The vertical singlet–triplet gap of isodiazene, by partitioning

Isodiazene, H₂NN, is planar (yz), with N–N′ in that order along the twofold axis z. It has N–H = 1.06 Å, N–N′ = 1.21 Å and ∠HNN′ = 125°. Ĥ is the Coulomb Hamiltonian of 10 electrons (6 more are frozen) in 9 orbitals: 4a₁² 1b₂² 5a₁² 1b₁² 2b₂² of Hartree–Fock (RHF) in cc-pVDZ, and the 4 virtual combinations closest to the STO-3G space. Its rounded integrals define a finite-basis problem, not the continuum one. Energies are in mEh, with totals counted from E(RHF) = −109.974 Eh. The Fock levels are 4a₁ −936 (52% on N), 1b₂ −730 (56% on N), 5a₁ −573 (83% on N′), 1b₁ −537 (75% on N), 2b₂ −346 (82% on N′), 2b₁ 255 (75% on N′), 6a₁ 460 (61% on H), 3b₂ 574 (52% on H) and 7a₁ 903 (52% on N′). Percentages are uncertified weights of orbitals on sets of like atoms and, below, of vectors in excitations i → a of the RHF determinant (only the largest are listed). The active orbitals are then relaxed to minimize the mean energy of the two states below (CASSCF), and keep their names.

Bound G = E(triplet) − E(singlet) between the lowest states of each spin in these orbitals (labels in C₂v), from growing sets of perturbatively selected configurations. Bounds are rounded outwards. Widths are taken from the printed bounds; other table entries, intermediate steps and diagnostics use unrounded values.

As an exception, the bounds on G come from the printed bounds on the two energies. The Ritz bound U is rounded up.

Each set starts from the heaviest configuration in its spin's lowest state, as found by an untimed diagonalization. The kept configurations give a Ritz bound U, with residual r. Replacing Ĥ's block among the others by anything smaller gives a lower bound, as a small Schur complement. Two choices are a flat floor q, and a scaled diagonal U + κ(D − U), with D each configuration's mean energy. The best q and κ are found from that whole block, and proved by Cholesky factorizations. For small r, the scaled bound is usually about U − e₂/κ, where e₂ = Σr²/(D − U) is the second-order correction.

The singlet (1408 ¹A₁ states) starts from RHF's occupations. Its largest second-order terms are 17.1 (1b₁² → 2b₁²), 16.6 (5a₁ 1b₁ → 2b₁ 7a₁) and 9.48 (4a₁ 1b₂ → 6a₁ 3b₂). With a residual norm of 432.07 and q = 142, the flat bound is 71.99 − √(70.01² + 432.07²) ≈ −365.8.
kept | ms | U | ‖r‖ | q | flat bound | e₂ | κ | scaled bound | state that limits κ
1 | 790 | 2.0 | 432 | 142 | −365.8 | 122 | 0.37 | −226.2 | 48% 2b₂² → 2b₁²
7 | 820 | −31.7 | 360 | 349 | −251.3 | 71.5 | 0.49 | −159.2 | 22% 2b₂² → 6a₁²
25 | 850 | −73.9 | 232 | 500 | −163.5 | 26.9 | 0.51 | −126.4 | 24% 2b₂² → 6a₁²
91 | 770 | −98.7 | 117 | 750 | −118.7 | 4.96 | 0.58 | −108.6 | 12% 5a₁² 2b₂² → 6a₁² 3b₂²
257 | 900 | −102.5 | 66.8 | 873 | −107.6 | 1.34 | 0.60 | −104.9 | 18% 5a₁² 2b₂² → 6a₁² 3b₂²
637 | 1600 | −103.79 | 21.4 | 1041 | −104.27 | 0.117 | 0.71 | −103.97 | 25% 5a₁² 1b₁² 2b₂² → 2b₁² 6a₁² 3b₂²
With 257 kept, the scaled bound is 0.99 under the uncertified −103.910, and the flat one 3.7. Plain U − e₂ is no bound: with 7 kept it gives −103.2, above that −103.910.

The triplet (1892 ³A₂ states) starts from 2b₂ → 2b₁. Its largest second-order terms are 11.8 (1b₂ → 2b₁), 10.0 (4a₁ 1b₂ 2b₂ → 2b₁ 6a₁ 3b₂) and 8.56 (5a₁ 1b₁ 2b₂ → 2b₁² 7a₁). With a residual norm of 390.18 and q = 292, the flat bound is 163.96 − √(128.04² + 390.18²) ≈ −246.7.
kept | ms | U | ‖r‖ | q | flat bound | e₂ | κ | scaled bound | state that limits κ
1 | 1800 | 36.0 | 390 | 292 | −246.7 | 99.3 | 0.45 | −135.2 | 69% 1b₁ 2b₂ → 2b₁²
8 | 1800 | 13.6 | 345 | 308 | −218.3 | 64.4 | 0.49 | −104.0 | 62% 1b₁ 2b₂ → 2b₁²
31 | 1800 | −12.5 | 253 | 311 | −154.7 | 34.8 | 0.51 | −77.3 | 61% 1b₁ 2b₂ → 2b₁²
118 | 1600 | −40.8 | 129 | 566 | −73.9 | 7.00 | 0.63 | −52.9 | 20% 1b₁ → 3b₂
331 | 1700 | −46.6 | 63.3 | 929 | −51.2 | 1.28 | 0.66 | −48.7 | 25% 5a₁² 2b₂² → 2b₁ 6a₁² 3b₂
851 | 3300 | −47.78 | 20.0 | 1254 | −48.12 | 0.107 | 0.68 | −47.95 | 16% 5a₁ 1b₁ → 6a₁ 3b₂
With 331 kept, the scaled bound is 0.81 under the uncertified −47.893, and the flat one 3.3. Plain U − e₂ is no bound: with 31 kept it gives −47.3, above that −47.893. Ignoring the signs outside the kept 331, as Gershgorin's discs do, would cut κ from 0.66 to −0.10.

Factorizations show that no other symmetry of either spin in this space falls below its bound. Row by row, with the better lower bound, G lies in [−137.2, 262.2], [−72.3, 172.8], [−3.4, 113.9], [45.8, 67.8], [53.8, 58.3] and [55.84, 56.19]. The last is [1.5194, 1.5291] eV, with a width of 0.62% of the uncertified |G| = 56.02 mEh. In this space the singlet is lower, as row 4 is the first to show.

Varying N–N′, with new orbitals and about 45% kept:
N–N′ | singlet | energy | triplet | energy | G
1.10 Å | ¹A₁, 93% RHF's occupations | [−79.61, −79.49] | ³A₂, 94% 2b₂ → 2b₁ | [13.27, 13.39] | [92.76, 93.00]
1.21 Å | ¹A₁, 92% RHF's occupations | [−103.97, −103.79] | ³A₂, 94% 2b₂ → 2b₁ | [−47.95, −47.78] | [55.84, 56.19]
1.30 Å | ¹A₁, 91% RHF's occupations | [−96.17, −95.95] | ³A₂, 94% 2b₂ → 2b₁ | [−63.84, −63.65] | [32.11, 32.52]
1.50 Å | ¹A₁, 86% RHF's occupations | [−46.95, −46.62] | ³A₂, 92% 2b₂ → 2b₁ | [−49.79, −49.57] | [−3.17, −2.62]

So G falls at each step from 1.10 Å to 1.50 Å, and it has opposite signs at 1.30 Å and 1.50 Å.